A wire network of nine cells at flux 3/8 per square

· · · 1 ·
· 2 2 3 4
5 6 7 7 8
9 7 7 · ·

Equal digits mark the unit squares of one cell, and thin wires follow the cells' outlines. With f = 3/8 flux quanta per square, bound the lowest eigenvalue λ of (−i d/ds − a)², where a is the vector potential along a wire and junctions are Kirchhoff. In a superconductor, λ sets the Little–Parks shift of Tc.

Bounds are rounded outwards (lower ones down, upper ones up). Percentages come from the printed bounds.

From the picture's lower left corner, the junctions are at A(3, 3), B(4, 3), C(1, 2), D(2, 2), E(3, 2), F(4, 2), G(5, 2), H(0, 1), I(1, 1), J(4, 1), K(1, 0). A ring of length P whose flux is δ from an integer costs at least (2πδ/P)². Share out each wire's kinetic energy among rings:

cells enclosed | wires | P | flux | level | share | share×level ≥
1 | AB AB′ | 4 | 3/8 | 9π²/256 | 1/4 | 0.0867
3 | AB AE BF EF | 4 | 3/8 | 9π²/256 | 1/4 | 0.0867
4 | BF BG FG | 4 | 3/8 | 9π²/256 | 1/4 | 0.0867
5 | CH CI HI | 4 | 3/8 | 9π²/256 | 1/4 | 0.0867
6 | CD CI DI | 4 | 3/8 | 9π²/256 | 1/4 | 0.0867
7 | DE DI EF FJ IK JK | 10 | 3/2 | π²/100 | 1/2 | 0.0493
8 | FG FJ GJ | 4 | 3/8 | 9π²/256 | 1/4 | 0.0867
9 | HI HK IK | 4 | 3/8 | 9π²/256 | 1/4 | 0.0867
1, 2, 3 | AB′ AC BF CD DE EF | 10 | 3/2 | π²/100 | 1/4 | 0.0246
2, 5, 6 | AC AE CH DE DI HI | 10 | 3/2 | π²/100 | 1/4 | 0.0246
2, 3, 4, 5, 6, 7, 8, 9 | AB AC BG CH GJ HK JK | 16 | 9/2 | π²/256 | 1/2 | 0.0192

No wire's shares may exceed 1 in all, and each wire collects share×level from every ring through it. The phase θ is for later.

wire | cells beside it | ℓ | θ = 2πf∫x dy | share used | cost per probability
AB | 1, 3 | 1 | 0 | 1 | 0.0867 + 0.0867 + 0.0192 = 0.1926
AB′ | 1 | 3 | −3π/4 | 1/2 | 0.0867 + 0.0246 = 0.1113
AC | 2 | 3 | −3π/4 | 1 | 0.0246 + 0.0246 + 0.0192 = 0.0684
AE | 2, 3 | 1 | −9π/4 | 1/2 | 0.0867 + 0.0246 = 0.1113
BF | 3, 4 | 1 | −3π | 3/4 | 0.0867 + 0.0867 + 0.0246 = 0.1980
BG | 4 | 2 | −15π/4 | 3/4 | 0.0867 + 0.0192 = 0.1059
CD | 2, 6 | 1 | 0 | 1/2 | 0.0867 + 0.0246 = 0.1113
CH | 5 | 2 | 0 | 1 | 0.0867 + 0.0246 + 0.0192 = 0.1305
CI | 5, 6 | 1 | −3π/4 | 1/2 | 0.0867 + 0.0867 = 0.1734
DE | 2, 7 | 1 | 0 | 1 | 0.0493 + 0.0246 + 0.0246 = 0.0985
DI | 6, 7 | 2 | −3π/2 | 1 | 0.0867 + 0.0493 + 0.0246 = 0.1606
EF | 3, 7 | 1 | 0 | 1 | 0.0867 + 0.0493 + 0.0246 = 0.1606
FG | 4, 8 | 1 | 0 | 1/2 | 0.0867 + 0.0867 = 0.1734
FJ | 7, 8 | 1 | −3π | 3/4 | 0.0493 + 0.0867 = 0.1360
GJ | 8 | 2 | −15π/4 | 3/4 | 0.0867 + 0.0192 = 0.1059
HI | 5, 9 | 1 | 0 | 3/4 | 0.0867 + 0.0867 + 0.0246 = 0.1980
HK | 9 | 2 | 0 | 3/4 | 0.0867 + 0.0192 = 0.1059
IK | 7, 9 | 1 | −3π/4 | 3/4 | 0.0493 + 0.0867 = 0.1360
JK | 7 | 4 | −9π/4 | 1 | 0.0493 + 0.0192 = 0.0685

The cheapest wire bounds the whole, so λ ≥ 0.0684, set by AC. From above, London's trial state has constant modulus. If its phase winds (0, 1, 0, 1, 1, 0, 2, 0, 0) times around the cells, its loop currents 2πj obey Kirchhoff's equations, with lengths as resistances and winding − flux as the source:

4j₁ − j₃ = −3/8
6j₂ − j₃ − j₆ − j₇ = 1 − 3/4
−j₁ − j₂ + 4j₃ − j₄ − j₇ = −3/8
−j₃ + 4j₄ − j₈ = 1 − 3/8
4j₅ − j₆ − j₉ = 1 − 3/8
−j₂ − j₅ + 4j₆ − 2j₇ = −3/8
−j₂ − j₃ − 2j₆ + 10j₇ − j₈ − j₉ = 2 − 3/2
−j₄ − j₇ + 4j₈ = −3/8
−j₅ − j₇ + 4j₉ = −3/8

Thus j ≈ (−0.11344, 0.02582, −0.07875, 0.12235, 0.13226, −0.04160, 0.02527, −0.05685, −0.05437), and Σj×(right side) ≈ 0.3076. Times 4π², over the total length 31, this gives λ ≤ 0.3918. The windings (0, 1, 0, 1, 0, 0, 2, 0, 0) give the next-lowest value, 0.4298.

Solving on each wire gives an exact count. The levels below k² number Σ⌊kℓ/π⌋ plus the negative pivots of the Hermitian matrix with diagonal Σ cot kℓ and off-diagonals −Σexp(iθ)/sin kℓ.

Here every kℓ is below π, so only the pivots count.

k | pivots, A to K | count
0.4843 | 4.04, 3.97, 4.32, 3.42, 2.91, 5.42, 2.32, 2.75, 4.00, 1.09, 0.0024 | 0
0.4844 | 4.04, 3.97, 4.31, 3.42, 2.91, 5.42, 2.31, 2.74, 4.00, 1.09, −0.00025 | 1

The count gives 0.234546 ≤ λ ≤ 0.234644. The rings reach 29% of that upper bound, and London's exceeds it by 67%.

The three methods at this and other fields:

flux f | rings' bound, best shares | λ | London's bound | windings
1/20 | 0.0201 | 0.0321 to 0.0322 | 0.0338 | (0, 0, 0, 0, 0, 0, 0, 0, 0)
1/10 | 0.0367 | 0.0679 to 0.0680 | 0.0711 | (0, 0, 0, 0, 0, 0, 1, 0, 0)
1/5 | 0.0415 | 0.148 to 0.149 | 0.187 | (0, 1, 0, 0, 0, 0, 1, 0, 0)
3/10 | 0.0702 | 0.220 to 0.221 | 0.339 | (0, 1, 0, 0, 0, 0, 2, 0, 0)
3/8 | 0.0686 | 0.234546 to 0.234644 | 0.392 | (0, 1, 0, 1, 1, 0, 2, 0, 0)
2/5 | 0.0476 | 0.232 to 0.233 | 0.397 | (0, 1, 0, 1, 1, 0, 2, 0, 0)
1/2 | 0.0795 | 0.245 to 0.246 | 0.421 | (0, 1, 1, 0, 1, 0, 2, 1, 0)